Which operators carry a lower bound: 4 electrons in 4 orbitals of protonated hydrogen cyanide with its N–H4 bond stretched to 2.10 Å

Protonated hydrogen cyanide (CH₂N⁺, SMILES C#[NH+]), with its N–H4 bond stretched from 1.02 to 2.10 Å. Bond lengths in Å: C–N 1.13. We keep 4 electrons in 4 localized RHF/def2-SVP orbitals, and freeze the other 10. Filled in the mean field: 1 = sp(N), 2 = π(C–N). Empty: 3 = s(H4), 4 = π*(C–N).

Let a_p and b_p remove an up and a down electron from orbital p, and E_pq = a_p†a_q + b_p†b_q. Then H = Σ h_pq E_pq + ½ Σ (pq|rs) (E_pq E_rs − δ_qr E_ps) is defined by these rounded integrals, with h_pq = h_qp and (pq|rs) = (qp|rs) = (rs|pq). Any others are set to zero. That can drop small repulsion integrals, apart from their mean field, which we add to h. With that and the rounding, this H is only a model of the active space. Energies are in millihartree.
h11 = −2458, h22 = −2191, h33 = −1515, h44 = −1708, h13 = 313, h24 = 322
(11|11) = 670, (11|22) = 465, (11|33) = 388, (11|44) = 443, (22|22) = 551, (22|33) = 248, (22|44) = 531, (33|33) = 621, (33|44) = 236, (44|44) = 555
(12|12) = 37, (13|13) = 90, (14|14) = 43, (23|23) = 5, (24|24) = 152, (34|34) = 6
(11|13) = −127, (11|24) = −153, (22|13) = −99, (22|24) = −53, (33|13) = 80, (33|24) = −60, (44|13) = −96, (44|24) = −6
(12|14) = −37, (12|23) = −12, (12|34) = 13, (13|24) = 44, (14|23) = 12, (14|34) = −15, (23|34) = −5

E₀ is the lowest energy of this finite-basis H for 4 electrons with total spin 0. ⟨H⟩ is linear in the moments γ_pq = ⟨E_pq⟩ and Γ(pq|rs) = ⟨E_pq E_rs⟩ − δ_qr γ_ps, the spin-free one- and two-electron reduced density matrices (RDMs). As H is real, we can take the state to be real, with γ_pq = γ_qp and Γ(pq|rs) = Γ(rs|pq) = Γ(qp|sr). Minimizing ⟨H⟩ over all values of the moments that meet a chosen set of necessary conditions is a semidefinite program, and gives a lower bound (the variational 2-RDM method, or bootstrap).

Our operators are the excitations E_pq, the triplet excitations M_pq = √6 b_p†a_q, the singlet pairs S_pq = b_q a_p + b_p a_q, the triplet pairs T_pq = √6 a_q a_p, the hole pairs S† and T†, and c_p = √2 a_p and c†. The square roots only clear fractions. Averaging a state over all directions of its spin leaves γ and Γ unchanged, so we always do so, for trial states too. Then γ and Γ determine the averages of our operators' products. Normal ordering gives
⟨E_pq†E_rs⟩ = δ_pr γ_qs + Γ(qp|rs)
⟨M_pq†M_rs⟩ = 3δ_pr γ_qs − Γ(qp|rs) − 2Γ(qs|rp)
⟨S_pq†S_rs⟩ = Γ(pr|qs) + Γ(ps|qr)
⟨T_pq†T_rs⟩ = Γ(pr|qs) − Γ(ps|qr)
For holes, add 2δ_pq w_rs + 2δ_rs w_pq − δ_ps w_rq − δ_rq w_ps to each Γ(pq|rs), where w = δ − γ.

The N-representability conditions that we impose are:
- Sum rules, two for the number of electrons and one for the total spin: R = Σ γ_pp − 4, R_pq = Σ_r Γ(pq|rr) − 3γ_pq and V_pq = Σ_r Γ(pr|rq) are zero.
- Box bounds: 0 ≤ γ_pp ≤ 2, 0 ≤ Γ(pp|qq) ≤ 4, and any other γ is within ±1 and Γ within ±2.
- ⟨A†A⟩ ≥ 0 for each single operator A above.
- The square O†O has ⟨O†O⟩ ≥ 0 for every real combination O of the operators in a chosen basis, so that their moment matrix ⟨A†B⟩ is positive semidefinite. It has a block for each type of operator, and the constant 1 counts as type E. Complete blocks give the P (S, T), Q (S†, T†) and G (E, M) conditions.

This H is small enough to diagonalize, so we do that first. To make a trial state, we take the main kets of the exact lowest state, and optimize and round their amplitudes. This trial state, which we don't normalize, gives an upper bound. In its kets, pq creates the singlet pair a_p†b_q† + a_q†b_p†, and pp creates a_p†b_p†.
ψ = 200|11 22⟩ − 32|11 44⟩ − 23|22 33⟩ + 15|13 22⟩ − 11|13 24⟩ − 6|14 23⟩ − 5|22 44⟩ + 3|24 33⟩ + 3|33 44⟩
Its energy is U ≈ −6334.124, and its correlation energy, counted from its first ket, is 43. The orbitals hold 1.95, 1.94, 0.05 and 0.06 electrons. By the gap we mean U minus the lower bound, and by a gain or loss a rise or fall of the lower bound. We also use E₀ to judge our progress and decide when to stop.

We start with all 73 operators in the basis. The bound is then −6336.793, and the gap is 2.669. Adding the T1 and T2 conditions as well, ⟨O†O + OO†⟩ ≥ 0 for every cubic O, would leave 0.187. The question is which of our operators the bound needs, if we let the gap grow to a limit of about 12. Choices are made before rounding, and ties or very near ties are broken arbitrarily. Gains, losses and computed bounds follow from the rounded gaps, so a very small gain or loss shows as zero. Moments, matrix entries, weights and other diagnostics are each rounded from unrounded values, so they can disagree in the last digits, or show as zero when small. Numbers are computed in floating point unless they are called proved. Proved bounds are rounded outwards, and the windows between them come from the printed numbers, as do percentages. By the minimizer we mean the optimal moments, taken near their analytic centre if they aren't unique.

Leaving aside the smallest blocks:
block | operators | gap without it | gap with no other block
E | 17 | 64.1 | 64.8
M | 16 | 5.03 | 366
S | 10 | 8.74 | 622
S† | 10 | 4.95 | 656
T | 6 | 2.669 | 3064
T† | 6 | 2.669 | 3064

The dual solution is a certificate: it writes ⟨H⟩ as the bound plus nonnegative terms, such as weighted squares. A term's slack is its value in ψ, so the slacks add up to the gap and show where the bound, or ψ, falls short. In a tight certificate, an operator's square can therefore have a large weight only if the operator nearly annihilates ψ. A certificate's split into squares isn't unique, so squares that we quote in different places can come from different splits.

These are some of the certificate's main squares:
weight | operator | slack
250 | E24 − 0.25 E11 + 0.23 E13 + 0.31 + … | 0.66
105 | E22 + 0.98 E44 − 0.84 E13 − 2.23 + … | 0.40
105 | S33 + 0.49 S13 + 0.09 S11 + 0.07 S44 + … | 0.12
84 | E14 + 0.32 E23 − 0.23 E43 − 0.14 E21 + … | 0.23
50 | S11† − 0.49 S13† + 0.35 S22† − 0.26 S24† + … | 0.12
45 | E12 + 0.79 E34 − 0.42 E43 − 0.4 E21 + … | 0.41
42 | S44 + 0.41 S24 + 0.17 S22 + 0.04 S11 + … | 0.11
20 | M24 + 0.82 M13 + 0.66 M11 − 0.42 M44 + … | 0.16
Since E24 puts an electron into the nearly full π(C–N), it nearly annihilates ψ, and its square averages to only 0.062 there.
The sum E22 + E44 counts the electrons in π(C–N) and π*(C–N) together, and that number fluctuates much less than its parts: its variance is 0.0024 in ψ, against 0.10 for E22 alone.
To see why S33 and S11 go together, note that S33|22 33⟩ = S11|11 22⟩. These kets have amplitudes −23 and 200 in ψ, so they cancel in S33 + 0.12 S11. Its square averages to 0.0019 in ψ, against 0.052 for S33 alone.

We first remove the whole of blocks T, c and c†, which leaves a gap of 2.669. We then try removing each operator in turn, and drop E33, M12, M14, M21, M22, M23, M32, M33, M34, M41, M43, S12, S14, S23, S34, T12†, T14†, T23† and T34†, which add little. That leaves a gap of 2.678. From here we remove one operator at a time. Removing an operator is like adding an infinite ε to its diagonal entry in the moment matrix. As ε grows, the bound falls at the rate Z, the operator's diagonal entry in the certificate's Gram matrix. But Z shrinks as other operators take over, at first over the range r = −Z/(dZ/dε). So Zr is a rough guide to the loss. It is usually too low, and far too low if the others can't take over fully. One extra solve gives Z and r for every operator, from the interior-point solver's Hessian on the central path at a barrier weight of gap/200. The first time, we try every removal by solving again. After that we try the four with the least Zr, five at random, and those that lost least when last tried. We take the one that loses least, and the tables show it with a random sample of the others that we tried.

With 40 operators left, the gap is 2.678. We try 40 removals, and show 7.
operator | Z | r | Zr | loss
E13 | 83 | 0.060 | 5.0 | 11.55
E32 | 0.26 | 0.88 | 0.23 | 0.269
E42 | 8.7 | 1.9 | 17 | 21.63
M13 | 12 | 0.020 | 0.24 | 1.33
S14† | 3.4 | 0.017 | 0.058 | 0.071
S22† | 11 | 0.013 | 0.14 | 1.32
S23† | 0.34 | 0.054 | 0.018 | 0.025
We remove S23†, which puts a singlet pair into π(C–N) and s(H4).
The new minimizer has Γ(11|22) = 3.784 (3.802 in ψ) and Γ(11|24) = 0.012 (−0.011 in ψ; coefficient −306 in ⟨H⟩, counting every term with this moment). For A = S12†, B = S14†, C = S23† and D = S34†,
⟨A†A⟩ = 2 − γ11 − γ22 + Γ(11|22) + Γ(12|21) = 0.01762
⟨A†B⟩ = −γ24 + Γ(11|24) + Γ(12|41) = 0.0197, ⟨B†B⟩ = 2 − γ11 − γ44 + Γ(11|44) + Γ(14|41) = 0.0362
⟨A†C⟩ = −γ13 + Γ(12|23) + Γ(13|22) = −0.0076, ⟨B†C⟩ = Γ(12|43) + Γ(13|42) = 0.000, ⟨C†C⟩ = 2 − γ22 − γ33 + Γ(22|33) + Γ(23|32) = 0.058
⟨A†D⟩ = Γ(13|24) + Γ(14|23) = −0.1693, ⟨B†D⟩ = −γ13 + Γ(13|44) + Γ(14|43) = −0.128, ⟨C†D⟩ = −γ24 + Γ(23|34) + Γ(24|33) = −0.014, ⟨D†D⟩ = 2 − γ33 − γ44 + Γ(33|44) + Γ(34|43) = 1.90
So O = A − 0.3B + 0.1C + 0.07D has ⟨O†O⟩ = −0.0011, against 0.0014 in ψ.

With 39 operators left, the gap is 2.703. We try 9 removals, and show 7.
operator | Z | r | Zr | loss
E43 | 9.4 | 0.0086 | 0.081 | 0.191
M44 | 5.7 | 0.011 | 0.063 | 0.124
S24 | 11 | 0.0084 | 0.092 | 0.138
S44 | 46 | 0.034 | 1.6 | 1.36
S11† | 55 | 0.039 | 2.1 | 2.58
S14† | 3.4 | 0.017 | 0.058 | 0.077
S24† | 7.0 | 0.011 | 0.077 | 0.166
We remove S14†, which puts a singlet pair into sp(N) and π*(C–N). That makes E11 matter more: its loss rises from 5.70 to 154.0.
The new minimizer has Γ(11|22) = 3.780 (3.802 in ψ) and Γ(11|24) = 0.013 (−0.011 in ψ; coefficient −306 in ⟨H⟩). For A = S12†, B = S14† and C = S34†,
⟨A†A⟩ = 2 − γ11 − γ22 + Γ(11|22) + Γ(12|21) = 0.0149
⟨A†B⟩ = −γ24 + Γ(11|24) + Γ(12|41) = 0.0219, ⟨B†B⟩ = 2 − γ11 − γ44 + Γ(11|44) + Γ(14|41) = 0.039
⟨A†C⟩ = Γ(13|24) + Γ(14|23) = −0.168, ⟨B†C⟩ = −γ13 + Γ(13|44) + Γ(14|43) = −0.13, ⟨C†C⟩ = 2 − γ33 − γ44 + Γ(33|44) + Γ(34|43) = 1.89
So O = A − 0.3B + 0.07C has ⟨O†O⟩ = −0.0035, against 0.00084 in ψ.

With 38 operators left, the gap is 2.780. We try 8 removals, and show 6.
operator | Z | r | Zr | loss
E24 | 239 | 0.17 | 41 | 76.7
M13 | 11 | 0.024 | 0.26 | 1.66
M44 | 4.7 | 0.014 | 0.066 | 0.103
S24 | 12 | 0.0086 | 0.10 | 0.144
S33 | 104 | 0.089 | 9.3 | 3.83
S24† | 6.9 | 0.010 | 0.069 | 0.154
We remove M44, which flips the spin in π*(C–N). That makes M13 matter more: its loss rises from 1.66 to 3.10.
The new minimizer has Γ(24|24) = −0.321 (−0.305 in ψ; coefficient 152 in ⟨H⟩) and Γ(11|24) = 0.008 (−0.011 in ψ; coefficient −306 in ⟨H⟩). For A = M24, B = M44, C = M11 and D = M42,
⟨A†A⟩ = 3γ44 − 2Γ(22|44) − Γ(24|42) = 0.1750
⟨A†B⟩ = −3Γ(24|44) = 0.0050, ⟨B†B⟩ = 3γ44 − 3Γ(44|44) = 0.0142
⟨A†C⟩ = −Γ(11|24) − 2Γ(12|41) = −0.0276, ⟨B†C⟩ = −Γ(11|44) − 2Γ(14|41) = 0.0083, ⟨C†C⟩ = 3γ11 − 3Γ(11|11) = 0.056
⟨A†D⟩ = −3Γ(24|24) = 0.9643, ⟨B†D⟩ = 3γ24 − 3Γ(24|44) = −0.016, ⟨C†D⟩ = −Γ(11|24) − 2Γ(12|41) = −0.028, ⟨D†D⟩ = 3γ22 − 2Γ(22|44) − Γ(24|42) = 5.78
So O = A − 0.7B + 0.5C − 0.17D has ⟨O†O⟩ = −0.0043, against 0.010 in ψ.

With 37 operators left, the gap is 2.883. We try 9 removals, and show 5.
operator | Z | r | Zr | loss
E23 | 5.0 | 0.023 | 0.12 | 0.28
E42 | 8.8 | 2.0 | 18 | 24.41
S24 | 21 | 0.016 | 0.34 | 0.51
S13† | 12 | 0.011 | 0.13 | 0.23
S24† | 5.2 | 0.0086 | 0.045 | 0.084
We remove S24†, which puts a singlet pair into π(C–N) and π*(C–N). That makes the constant matter more: its loss rises from 1.45 to 18.38.
The new minimizer has Γ(11|13) = 0.160 (0.141 in ψ; coefficient −254 in ⟨H⟩). For A = S13†, B = S24†, C = S11† and D = S44†,
⟨A†A⟩ = 2 − γ11 − γ33 + Γ(11|33) + Γ(13|31) = 0.0357
⟨A†B⟩ = Γ(12|34) + Γ(14|32) = −0.0114, ⟨B†B⟩ = 2 − γ22 − γ44 + Γ(22|44) + Γ(24|42) = 0.014
⟨A†C⟩ = −2γ13 + 2Γ(11|13) = 0.0454, ⟨B†C⟩ = 2Γ(12|14) = 0.0032, ⟨C†C⟩ = 4 − 4γ11 + 2Γ(11|11) = 0.073
⟨A†D⟩ = 2Γ(14|34) = −0.01, ⟨B†D⟩ = −2γ24 + 2Γ(24|44) = 0.01, ⟨C†D⟩ = 2Γ(14|14) = −0.19, ⟨D†D⟩ = 4 − 4γ44 + 2Γ(44|44) = 3.86
So O = A + 0.8B − 0.7C − 0.03D has ⟨O†O⟩ = −0.0093, against 0.010 in ψ.

With 36 operators left, the gap is 2.967. We try 10 removals, and show 6.
operator | Z | r | Zr | loss
E11 | 22 | 0.21 | 4.6 | 162.6
E23 | 3.1 | 0.034 | 0.11 | 0.27
E24 | 234 | 0.16 | 37 | 82.4
M24 | 22 | 0.030 | 0.66 | 3.78
S12† | 7.1 | 0.020 | 0.14 | 0.09
T24† | 7.5 | 0.052 | 0.39 | 0.41
We remove S12†, which puts a singlet pair into sp(N) and π(C–N).
The new minimizer has Γ(11|22) = 3.76 (3.80 in ψ). For A = S12† and B = S34†,
⟨A†A⟩ = 2 − γ11 − γ22 + Γ(11|22) + Γ(12|21) = 0.004
⟨A†B⟩ = Γ(13|24) + Γ(14|23) = −0.168, ⟨B†B⟩ = 2 − γ33 − γ44 + Γ(33|44) + Γ(34|43) = 1.88
So O = A + 0.1B has ⟨O†O⟩ = −0.011, against 0.0015 in ψ.

Next we remove S34†, which leaves a gap of 3.06.

With 34 operators left, the gap is 3.06. We try 10 removals, and show 5.
operator | Z | r | Zr | loss
E32 | 0.24 | 1.0 | 0.24 | 0.33
S33 | 105 | 0.11 | 12 | 6.52
S13† | 8.2 | 0.017 | 0.14 | 0.21
S22† | 7.7 | 0.020 | 0.15 | 1.66
T13† | 39 | 0.011 | 0.43 | 0.42
We remove S13†, which puts a singlet pair into sp(N) and s(H4). That makes S33† matter more: its loss rises from 0.71 to 1.03.
The new minimizer has Γ(11|13) = 0.160 (0.141 in ψ; coefficient −254 in ⟨H⟩) and Γ(22|22) = 1.913 (1.933 in ψ). For A = S13†, B = S22†, C = S11† and D = S44†,
⟨A†A⟩ = 2 − γ11 − γ33 + Γ(11|33) + Γ(13|31) = 0.035
⟨A†B⟩ = 2Γ(12|32) = 0.0055, ⟨B†B⟩ = 4 − 4γ22 + 2Γ(22|22) = 0.108
⟨A†C⟩ = −2γ13 + 2Γ(11|13) = 0.0492, ⟨B†C⟩ = 2Γ(12|12) = 0.0260, ⟨C†C⟩ = 4 − 4γ11 + 2Γ(11|11) = 0.070
⟨A†D⟩ = 2Γ(14|34) = −0.012, ⟨B†D⟩ = 2Γ(24|24) = −0.645, ⟨C†D⟩ = 2Γ(14|14) = −0.181, ⟨D†D⟩ = 4 − 4γ44 + 2Γ(44|44) = 3.86
So O = A − B − 0.8C − 0.2D has ⟨O†O⟩ = −0.017, against 0.015 in ψ.

With 33 operators left, the gap is 3.27. We try 11 removals, and show 7.
operator | Z | r | Zr | loss
E23 | 5.4 | 0.10 | 0.54 | 1.72
E24 | 229 | 0.12 | 27 | 83.1
E32 | 0.30 | 1.1 | 0.33 | 0.57
M11 | 16 | 0.033 | 0.53 | 0.83
M31 | 0.15 | 1.7 | 0.26 | 0.52
S11 | 0.75 | 2.2 | 1.7 | 2.94
T13† | 33 | 0.0079 | 0.26 | 0.25
We remove T13†, which puts a triplet pair into sp(N) and s(H4).
The new minimizer has γ33 = 0.059 (0.045 in ψ) and Γ(12|34) = −0.013 (−0.004 in ψ; coefficient 26 in ⟨H⟩). For A = T13† and B = T24†,
⟨A†A⟩ = 6 − 3γ11 − 3γ33 + Γ(11|33) − Γ(13|31) = 0
⟨A†B⟩ = Γ(12|34) − Γ(14|32) = −0.014, ⟨B†B⟩ = 6 − 3γ22 − 3γ44 + Γ(22|44) − Γ(24|42) = 0.008
So O = A + 0.8B has ⟨O†O⟩ = −0.017, against 0.0051 in ψ.

Next we remove T24†, which leaves a gap of 3.52.

With 31 operators left, the gap is 3.52. We try 9 removals, and show 7.
operator | Z | r | Zr | loss
1 | 545 | 0.0035 | 1.9 | 18.67
E23 | 5.9 | 0.11 | 0.65 | 2.49
E43 | 15 | 0.037 | 0.56 | 0.81
M11 | 17 | 0.040 | 0.68 | 0.89
M31 | 0.15 | 1.5 | 0.23 | 0.50
S11 | 0.71 | 2.0 | 1.4 | 2.72
S22† | 8.9 | 0.026 | 0.23 | 1.38
We remove M31, which moves an electron from sp(N) to s(H4) and flips its spin. That makes E22 matter more: its loss rises from 3.06 to 4.22.
The new minimizer has Γ(14|23) = −0.039 (−0.012 in ψ; coefficient 24 in ⟨H⟩) and Γ(13|13) = −0.246 (−0.221 in ψ; coefficient 90 in ⟨H⟩). For A = M13, B = M24, C = M31 and D = M42,
⟨A†A⟩ = 3γ33 − 2Γ(11|33) − Γ(13|31) = 0.110
⟨A†B⟩ = −2Γ(12|43) − Γ(13|42) = 0.040, ⟨B†B⟩ = 3γ44 − 2Γ(22|44) − Γ(24|42) = 0.175
⟨A†C⟩ = −3Γ(13|13) = 0.738, ⟨B†C⟩ = −Γ(13|24) − 2Γ(14|23) = 0.251, ⟨C†C⟩ = 3γ11 − 2Γ(11|33) − Γ(13|31) = 5.77
⟨A†D⟩ = −Γ(13|24) − 2Γ(14|23) = 0.251, ⟨B†D⟩ = −3Γ(24|24) = 0.959, ⟨C†D⟩ = −2Γ(12|43) − Γ(13|42) = 0.04, ⟨D†D⟩ = 3γ22 − 2Γ(22|44) − Γ(24|42) = 5.78
So O = A + B − 0.2C − 0.2D has ⟨O†O⟩ = −0.049, against 0.027 in ψ.

With 30 operators left, the gap is 4.02. We try 10 removals, and show 6.
operator | Z | r | Zr | loss
E12 | 47 | 0.049 | 2.3 | 3.17
E22 | 117 | 0.058 | 6.8 | 4.22
E43 | 13 | 0.042 | 0.55 | 0.93
M11 | 29 | 0.10 | 2.9 | 3.46
S22† | 5.6 | 0.027 | 0.15 | 1.58
S33† | 1.2 | 2.4 | 2.9 | 3.64
We remove E43, which moves an electron from s(H4) to π*(C–N).
The new minimizer has Γ(12|14) = 0.015 (0.000 in ψ; coefficient −74 in ⟨H⟩) and Γ(34|43) = −0.011 (0.004 in ψ; coefficient 6 in ⟨H⟩). For A = E14, B = E43, C = E21 and D = E41,
⟨A†A⟩ = γ44 + Γ(14|41) = 0.010
⟨A†B⟩ = Γ(14|34) = 0.001, ⟨B†B⟩ = γ33 + Γ(34|43) = 0.045
⟨A†C⟩ = Γ(12|14) = 0.015, ⟨B†C⟩ = Γ(12|43) = −0.049, ⟨C†C⟩ = γ11 + Γ(12|21) = 0.061
⟨A†D⟩ = Γ(14|14) = −0.09, ⟨B†D⟩ = γ13 + Γ(14|43) = 0.12, ⟨C†D⟩ = Γ(12|41) = 0.01, ⟨D†D⟩ = γ11 + Γ(14|41) = 1.88
So O = A − 0.9B − 0.8C + 0.1D has ⟨O†O⟩ = −0.033, against 0.010 in ψ.

With 29 operators left, the gap is 4.95. We try 10 removals, and show 6.
operator | Z | r | Zr | loss
E12 | 58 | 0.11 | 6.4 | 7.01
E23 | 2.8 | 0.036 | 0.10 | 2.24
E32 | 0.44 | 1.7 | 0.75 | 1.45
E41 | 0.38 | 1.4 | 0.53 | 0.99
S11 | 0.93 | 2.5 | 2.3 | 4.51
S22 | 1.2 | 1.3 | 1.6 | 1.85
We remove E41, which moves an electron from sp(N) to π*(C–N).

With 28 operators left, the gap is 5.94. We try 14 removals, and show 8.
operator | Z | r | Zr | loss
E13 | 50 | 0.13 | 6.5 | 37.8
E32 | 0.50 | 1.9 | 1.0 | 1.96
S13 | 55 | 0.12 | 6.6 | 69.8
S22 | 1.3 | 1.3 | 1.7 | 2.23
S24 | 42 | 0.033 | 1.4 | 2.28
S11† | 68 | 0.18 | 12 | 5.69
S22† | 4.1 | 0.035 | 0.14 | 1.36
S33† | 1.1 | 2.7 | 3.0 | 4.55
We remove S22†, which puts a singlet pair into π(C–N). That makes the constant matter more: its loss rises from 30.4 to 42.8.

With 27 operators left, the gap is 7.30. We try 10 removals, and show 8.
operator | Z | r | Zr | loss
E11 | 22 | 0.27 | 5.9 | 195.0
E23 | 4.4 | 0.25 | 1.1 | 4.20
E31 | 3.7 | 2.6 | 10 | 19.17
E32 | 0.50 | 1.7 | 0.85 | 1.70
M42 | 0.88 | 2.4 | 2.1 | 4.51
S22 | 2.0 | 1.5 | 3.0 | 5.21
S24 | 19 | 0.056 | 1.1 | 2.52
S44† | 0.45 | 3.0 | 1.4 | 2.44
We remove E32, which moves an electron from π(C–N) to s(H4). That makes the constant matter more: its loss rises from 42.8 to 86.8.

With 26 operators left, the gap is 9.00. We try 10 removals, and show 5.
operator | Z | r | Zr | loss
M11 | 27 | 0.18 | 4.9 | 5.13
M42 | 1.4 | 5.6 | 7.8 | 48.0
S11 | 1.3 | 2.6 | 3.4 | 5.90
S33† | 1.2 | 2.3 | 2.8 | 3.74
S44† | 0.45 | 3.2 | 1.4 | 2.41
We remove S44†, which puts a singlet pair into π*(C–N).

Every removal that we try now would take the gap past our limit, so we stop. A check of all the removals shows that the cheapest, of S11†, would raise it to 12.88. We end with these 25 operators, for which the bound is −6345.53 and the gap is 11.41:
Block E: all but E32, E33, E41 and E43
Block M: M11, M13, M24, M42
Block S: all but S12, S14, S23 and S34
Block S†: S11†, S33†

Losses don't add. Two operators that can stand in for each other lose more together than the sum, and two that need each other lose less. We try a random 40 of the 198 pairs that share an orbital or a block. These are the three that lose most relative to the sum, the two that lose least, and two more at random:
A | B | without A | without B | without both
E12 | E23 | 54.3 | 4.54 | 54.5
E12 | E42 | 54.3 | 25.8 | 72.1
E13 | E34 | 48.7 | 6.34 | 127.9
E14 | E42 | 20.0 | 25.8 | 43.8
E21 | S24 | 54.4 | 3.70 | 249.8
E23 | M13 | 4.54 | 47.1 | 50.5
E23 | S24 | 4.54 | 3.70 | 76.0

For comparison, a greedy search upwards from an empty basis picks these, with the gap after each: M12 and M14 → 2584; S13 and S33 → 1798; S11, S22, S24 and S44 → 643; M34 → 450; M32 → 283.4; M21 → 230.4; E21, E23 and E43 → 128.0; E41 → 97.0; E24, E31 and E33 → 63.1; E42 → 50.4; E13 → 39.1; E11 → 29.25; E12 → 21.09; the constant → 17.28; E14 → 14.44; E32 → 12.30.

For a proof in whole numbers, we take the conditions that we chose, and leave out operators or split blocks wherever that loses little. We then search for whole numbers near their sum-of-squares certificate for 4⟨H⟩, by lattice reduction and simulated annealing, having found nothing good enough for 2⟨H⟩. Each Gram matrix Z below is given by its lower triangle. It is positive semidefinite, since in Gaussian elimination every pivot is positive, and so Σ Z_AB ⟨A†B⟩ ≥ 0.

1: 3330
E24: 480 745
E22: −1348 25 623
E44: −1276 0 583 548
E13: 883 214 −318 −306 362
E11: −386 −282 75 78 −153 131
E42: 161 143 −25 −28 68 −61 30
E31: 157 84 −42 −42 68 −42 20 16
Pivots: 3330, 676, 6.2, 1.5, 87, 0.006, 0.10, 0.03

E14: 416
E34: −40 177
E12: −70 168 165
E21: −180 49 58 85
E23: 45 −46 −44 −28 31
Pivots: 416, 173, 3.0, 0.24, 13

M13: 127
M11: 95 76
M24: 58 48 36
M42: −24 −19 −13 5
Pivots: 127, 4.9, 5.2, 0.03

S33: 356
S44: 6 343
S13: 188 −30 120
S24: 13 132 3 118
S22: 5 61 −2 24 11
S11: 36 43 14 16 8 9
Pivots: 356, 343, 18, 62, 0.02, 0.02

S11†: 134
S33†: 20 3
Pivots: 134, 0.01

Single squares, with |O|² = O†O: 115|M44|²
Sum rules: −5377 R + 1202 R11 − 72 R13 + 508 R22 − 480 R24 + 484 R33 + 414 R44 − 51 V11 − 40 V13 − 51 V22 − 40 V24 + 40 V33 − 193 V44
Subtract the averages of all these from 4⟨H⟩. For example, these coefficients of 4⟨H⟩ split as follows:
γ13: 2504 = 1718 (E) + 570 (M) + 216 (sum rules)
γ24: 2576 = 1136 (E) + 1440 (sum rules)
Γ(11|13): −1016 = −390 (E) − 570 (M) + 56 (S) − 112 (sum rules)
Γ(11|24): −1224 = −686 (E) − 58 (M) − 480 (sum rules)
Γ(12|21): 148 = 250 (E) − 102 (sum rules)
Γ(13|13): 360 = 136 (E) + 144 (S) + 80 (S†)
Γ(13|22): −792 = −720 (E) − 72 (sum rules)
Γ(13|24): 352 = 304 (E) + 48 (M)
Γ(13|42): 352 = 468 (E) − 116 (M)
Γ(24|24): 608 = 286 (E) + 78 (M) + 244 (S)
The remainder is −25386 − γ11 + 7γ33 + 46Γ(33|44), which by the box bounds is at least −25388.
So E₀ ≥ −25388/4. The computed bound was −6345.53, so this shorter proof gives up 1.47.

With the trial state, we have proved −6347.00 ≤ E₀ ≤ −6334.12, a window of 12.88, or 30% of ψ's correlation energy. Our earlier diagonalization gave E₀ ≈ −6334.25, so the lower bound is off by 12.75 and the upper by 0.13.